CO¹³⁺ at a bond length of 0.3 in a magnetic field of 30, m = −1: a two-sided bound from Temple's inequality, and the terms that raise the lower bound

An electron moves around two fixed nuclei on the z axis: A, of charge 8, at z = −0.15, and B, of charge 6, at z = 0.15. Its distances are a from A, b from B and ρ from the axis. A magnetic field of strength 30 is parallel to z. In the symmetric gauge, and with spin left out, it adds 30²/8 times the squared distance from the axis, and 30/2 times the angular momentum about it. E is the lowest level with angular momentum −1 about the z axis. In atomic units, without the constant Coulomb energy between A and B,
  H = −∇²/2 + V, with V = −8/a − 6/b − 15 + 225ρ²/2.
The task is to bound E from both sides, without a basis set. Proved bounds are rounded outwards at each step, starting from unrounded values. The window and the final percentages come from the printed energies, and a number after “at most” is rounded up.

Use the prolate spheroidal coordinates λ = 10(a + b)/3 and μ = 10(a − b)/3, and let p = λ² − μ², so that λ ≥ 1, −1 ≤ μ ≤ 1 and V = 81(1 − μ²)(λ² − 1)/32 − 15 − 280λ/(3p) + 40μ/(3p). The lowest state is unique and has no nodes beyond those that its symmetry forces, so it is χ times a function of λ and μ, where χ = x − iy. As ∇²χ = 0, ∇²(χf) = χΔf, where Δf = ∇²f + 2∇χ·∇f/χ. Then
  |∇λ|² = 400(λ² − 1)/(9p), |∇μ|² = 400(1 − μ²)/(9p), ∇λ·∇μ = 0, Δλ = 1600λ/(9p), Δμ = −1600μ/(9p).

Let E₁ be the next level among states of this form, or the start of their continuum if there is none. On these states (H − E)(H − E₁) ≥ 0, as no level lies between. For a trial state with mean ⟨H⟩ < E₁ and variance σ² = ⟨H²⟩ − ⟨H⟩², that gives
  ⟨H⟩ − σ²/(E₁ − ⟨H⟩) ≤ E ≤ ⟨H⟩ (Temple's inequality).
E₁ may be replaced by a proved lower bound that is still above ⟨H⟩, but not by a variational estimate, which is too high. So first bound E₁ from below.

Share the kinetic energy between K = −κ∇²/2 − 8/a − 6/b and L = −η²∇²/2 + 225ρ²/2 − 15, with κ + η² = 1.
Take K first. Give the nuclei shares κ₁ and κ₂ of the kinetic energy, with κ₁ + κ₂ = κ. The two parts are hydrogen-like, with levels −32/(κ₁n²) and −18/(κ₂n²) for n ≥ 2. At the best split, these add up to −(8/n₁ + 6/n₂)²/(2κ). By Weyl's inequality, n₁ = n₂ = 2 bounds the lowest level, and n₁ = 3, n₂ = 2 the second. So its two lowest levels are at least K₀ = −49/(2κ) and K₁ = −289/(18κ).
Now take L. This is an oscillator with frequencies 15η across the axis and 0 along it, whose potential is lowest at −15. Motion along the axis is free, so the spectrum is continuous from its lowest point. So its two lowest levels are at least L₀ = 30η − 15 and L₁ = 30η − 15.
By Weyl's inequality, E₁ is at least K₁ + L₀ and at least K₀ + L₁. Scan η from 0 to 0.95 in steps of 0.05. Some of the results, including the best, are:
  η | K₁ + L₀ | K₀ + L₁
  0 | −31.1 | −39.5
  0.3 | −23.7 | −33.0
  0.6 | −22.1 | −35.3
  0.9 | −72.6 | −117.0
  0.5 | −21.5 | −32.7
The best is η = 0.5, which proves E₁ ≥ −21.5.

So use E₁ ≥ −21.5. Now take ψ = χP exp(−S). For any function g,
  H(χg exp(−S)) = χ(Wg + ∇S·∇g − Δg/2) exp(−S), with W = V + ΔS/2 − |∇S|²/2.
The variance is the mean square of Hψ/ψ − ⟨H⟩, the deviation of the local energy. Each round shows how much of it lies in a few regions, but chooses its term by scanning a fixed list of 20 terms for P and 5 for S, with S limited to three terms in all. A constant in a denominator is tried at two values, and the better is used. Terms are ranked by the lower bound that they give. The best term, one of the next four, the one with the lowest ⟨H⟩ and a few drawn at random are shortlisted and optimized more thoroughly, and the best of them is kept. A large variational calculation, which is no part of the proof, is done first to set the regions and the constants, to measure gains and to judge when to stop.
The tables below are only computed. Those of the shortlists use unrounded values, and leave out near-ties with the best. For each state that is kept, P is optimized again after S is rounded, and ⟨H⟩ and σ² are enclosed by quadrature with rigorous error bounds.

Start with S = 1.3λ + 0.2μ and P = 1.
Then ⟨H⟩ ≈ −22.904 and σ² ≤ 65.1. Temple's correction is at most 65.1/1.40 ≤ 46.5, which proves −69.5 ≤ E ≤ −22.90.

Round 1. Of five regions, which may overlap, those with the most variance are:
  region | probability | share of σ² | mean deviation there
  a < 0.2 | 14% | 26% | 5
  b < 0.2 | 10% | 16% | 4
  λ > 3.44 | 9% | 38% | 10
With S = αλ + βμ, some shortlisted terms for P have these values of ∇S·∇g − Δg/2:
  g = λ²: (400(1 − 5λ²) + 800α(λ³ − λ))/(9p)
  g = λ(1 − μ²)(λ² − 1): (1600(λ − 2λ³ + λ³μ²) + 400α(1 − 4λ² − μ² + 3λ⁴ + 4λ²μ² − 3λ⁴μ²) + 800β(λμ − λ³μ − λμ³ + λ³μ³))/(9p)
  g = 1/(5 + λ − μ): (800(λ + μ)/(5 + λ − μ)² + 400α(1 − λ²)/(5 + λ − μ)² + 400β(1 − μ²)/(5 + λ − μ)² + 400(μ² − λ²)/(5 + λ − μ)³)/(9p)
With all the parameters optimized again for each shortlisted term:
  term | its coefficient | ⟨H⟩ | σ² | lower bound
  (1 − μ²)(λ² − 1) in S | 0.10 | −23.854 | 4.35 | −25.70
  (1 − μ²)(λ² − 1)/λ in P | −0.16 | −23.536 | 34.2 | −40.3
  λ² in P | 1.1 | −23.452 | 16.2 | −31.73
  λ(1 − μ²)(λ² − 1) in P | −0.0043 | −23.390 | 35.8 | −42.3
  1/(5 + λ − μ) in P | −4.0 | −23.037 | 45.3 | −52.5
Keep (1 − μ²)(λ² − 1) in S. Rounded, S = 0.88λ + 0.18μ + 0.1(1 − μ²)(λ² − 1) and P = 1.
Then ⟨H⟩ ≈ −23.855 and σ² ≤ 4.36. Temple's correction is at most 4.36/2.35 ≤ 1.86, which proves −25.72 ≤ E ≤ −23.85.

Round 2. Of five regions, which may overlap, those with the most variance are:
  region | probability | share of σ² | mean deviation there
  a < 0.2 | 13% | 26% | 0.8
  b < 0.2 | 9% | 25% | 0.6
  λ > 3.44 | 10% | 34% | 3.1
With S = αλ + βμ + γ(1 − μ²)(λ² − 1), some shortlisted terms for P have these values of ∇S·∇g − Δg/2:
  g = λ²μ²: (400(μ² − λ²) + 800α(λ³μ² − λμ²) + 800β(λ²μ − λ²μ³))/(9p)
  g = λ³: (1200(λ − 3λ³) + 1200α(λ⁴ − λ²) − 2400γ(λ³ − λ⁵ − λ³μ² + λ⁵μ²))/(9p)
  g = λ²: (400(1 − 5λ²) + 800α(λ³ − λ) − 1600γ(λ² − λ⁴ − λ²μ² + λ⁴μ²))/(9p)
  g = μ⁴: (800(7μ⁴ − 3μ²) + 1600β(μ³ − μ⁵) + 3200γ(λ² − 1)(μ⁶ − μ⁴))/(9p)
  g = μ/λ: (−400μ(λ² − 1)/λ³ − 400αμ(λ² − 1)/λ² + 400β(1 − μ²)/λ + 1600γ(λ² − 1)(μ³ − μ)/λ + 1600μ/λ)/(9p)
  g = λμ: (400αμ(λ² − 1) + 400βλ(1 − μ²))/(9p)
With all the parameters optimized again for each shortlisted term:
  term | its coefficient | ⟨H⟩ | σ² | lower bound
  λ²μ² in P | −0.021 | −23.915 | 2.85 | −25.10
  λ³ in P | −0.0028 | −23.916 | 2.22 | −24.84
  λ² in P | −0.019 | −23.921 | 1.91 | −24.71
  μ⁴ in P | 0.032 | −23.848 | 4.05 | −25.57
  μ/λ in P | no gain (meaning under about 1% of what is left to gain)
  λμ in P | no gain
Keep λ² in P. Rounded, S = 0.83λ + 0.18μ + 0.086(1 − μ²)(λ² − 1) and P = 1 − 0.02λ².
Then ⟨H⟩ ≈ −23.9208 and σ² ≤ 1.94. Temple's correction is at most 1.94/2.42 ≤ 0.802, which proves −24.723 ≤ E ≤ −23.920.

Round 3. Of five regions, which may overlap, those with the most variance are:
  region | probability | share of σ² | mean deviation there
  a < 0.2 | 13% | 40% | 0.4
  b < 0.2 | 9% | 44% | within ±0.05
  μ > 0.7 | 6% | 27% | −0.7
With S = αλ + βμ + γ(1 − μ²)(λ² − 1), some shortlisted terms for P have these values of ∇S·∇g − Δg/2:
  g = μ⁶: (1200(9μ⁶ − 5μ⁴) + 2400β(μ⁵ − μ⁷) + 4800γ(λ² − 1)(μ⁸ − μ⁶))/(9p)
  g = λ: (400α(λ² − 1) − 800λ + 800γλ(1 − μ²)(λ² − 1))/(9p)
  g = λμ²: (400λ(3μ² − 1) + 800βλ(μ − μ³) + 800γλ(λ² − 1)(μ⁴ − μ²) + 400αμ²(λ² − 1))/(9p)
  g = μ²/λ: (400(7μ² − 1)/λ − 400μ²(λ² − 1)/λ³ + 800β(μ − μ³)/λ + 2400γ(λ² − 1)(μ⁴ − μ²)/λ − 400αμ²(λ² − 1)/λ²)/(9p)
With all the parameters optimized again for each shortlisted term:
  term | its coefficient | ⟨H⟩ | σ² | lower bound
  μ⁶ in P | 0.062 | −23.9248 | 1.54 | −24.560
  λ in P | 0.34 | −23.9261 | 1.61 | −24.590
  μ/λ in P | no gain
  λμ² in P | 0.10 | −23.9277 | 0.667 | −24.203
  μ²/λ in P | 0.081 | −23.9224 | 0.736 | −24.226
  λ³ in P | 0.0037 | −23.9255 | 1.58 | −24.576
Keep λμ² in P. Rounded, S = 1.59λ + 0.17μ + 0.074(1 − μ²)(λ² − 1) and P = 1 + 0.48λ² + 0.1λμ².
Then ⟨H⟩ ≈ −23.9283 and σ² ≤ 0.672. Temple's correction is at most 0.672/2.42 ≤ 0.278, which proves −24.207 ≤ E ≤ −23.928.

Round 4. Of five regions, which may overlap, those with the most variance are:
  region | probability | share of σ² | mean deviation there
  a < 0.2 | 13% | 32% | within ±0.05
  b < 0.2 | 9% | 27% | −0.2
  λ > 3.44 | 8% | 27% | −0.7
With S = αλ + βμ + γ(1 − μ²)(λ² − 1), some shortlisted terms for P have these values of ∇S·∇g − Δg/2:
  g = 1/λ²: (−1200(λ² − 1)/λ⁴ − 800α(λ² − 1)/λ³ + 1600/λ² − 1600γ(1 − μ²)(λ² − 1)/λ²)/(9p)
With all the parameters optimized again for each shortlisted term:
  term | its coefficient | ⟨H⟩ | σ² | lower bound
  (1 − μ²)(λ² − 1)/λ in P | 0.12 | −23.9328 | 0.242 | −24.032
  1/λ² in P | −0.079 | −23.9304 | 0.366 | −24.081
Keep (1 − μ²)(λ² − 1)/λ in P. Rounded, S = 1.5λ + 0.165μ + 0.082(1 − μ²)(λ² − 1) and P = 1 + 0.33λ² + 0.13λμ² + 0.116(1 − μ²)(λ² − 1)/λ.
Then ⟨H⟩ ≈ −23.9328 and σ² ≤ 0.247. Temple's correction is at most 0.247/2.43 ≤ 0.102, which proves −24.035 ≤ E ≤ −23.932.

Round 5. Of five regions, which may overlap, those with the most variance are:
  region | probability | share of σ² | mean deviation there
  a < 0.2 | 13% | 26% | −0.22
  λ > 3.44 | 8% | 25% | −0.20
  μ < −0.8 | 5% | 23% | 0.2
With S = αλ + βμ + γ(1 − μ²)(λ² − 1), some shortlisted terms for P have these values of ∇S·∇g − Δg/2:
  g = μ³: (1200(3μ³ − μ) + 1200β(μ² − μ⁴) + 2400γ(λ² − 1)(μ⁵ − μ³))/(9p)
  g = μ: (400β(1 − μ²) + 800γ(λ² − 1)(μ³ − μ) + 800μ)/(9p)
With all the parameters optimized again for each shortlisted term:
  term | its coefficient | ⟨H⟩ | σ² | lower bound
  λ³ in P | −0.024 | −23.9327 | 0.176 | −24.005
  μ³ in P | 0.016 | −23.9336 | 0.221 | −24.024
  μ in P | 0.031 | −23.9340 | 0.225 | −24.026
  1/λ² in P | −0.037 | −23.9326 | 0.198 | −24.014
Keep λ³ in P, although μ in P gives a lower ⟨H⟩. Rounded, S = 1.27λ + 0.165μ + 0.08(1 − μ²)(λ² − 1) and P = 1 + 0.192λ² + 0.12λμ² + 0.11(1 − μ²)(λ² − 1)/λ − 0.0246λ³.
Then ⟨H⟩ ≈ −23.93248 and σ² ≤ 0.181. Temple's correction is at most 0.181/2.43 ≤ 0.0745, which proves −24.0070 ≤ E ≤ −23.9324.
Only five rounds were planned, so stop here.

The window is 0.075 wide, at most 0.20% of the binding energy below the continuum for this symmetry at 15. The large variational calculation gives E ≈ −23.9361 and E₁ ≤ −9.7 (computed). So 95% of the window lies below E, and a better bound on E₁ could cut Temple's correction by at most 83%.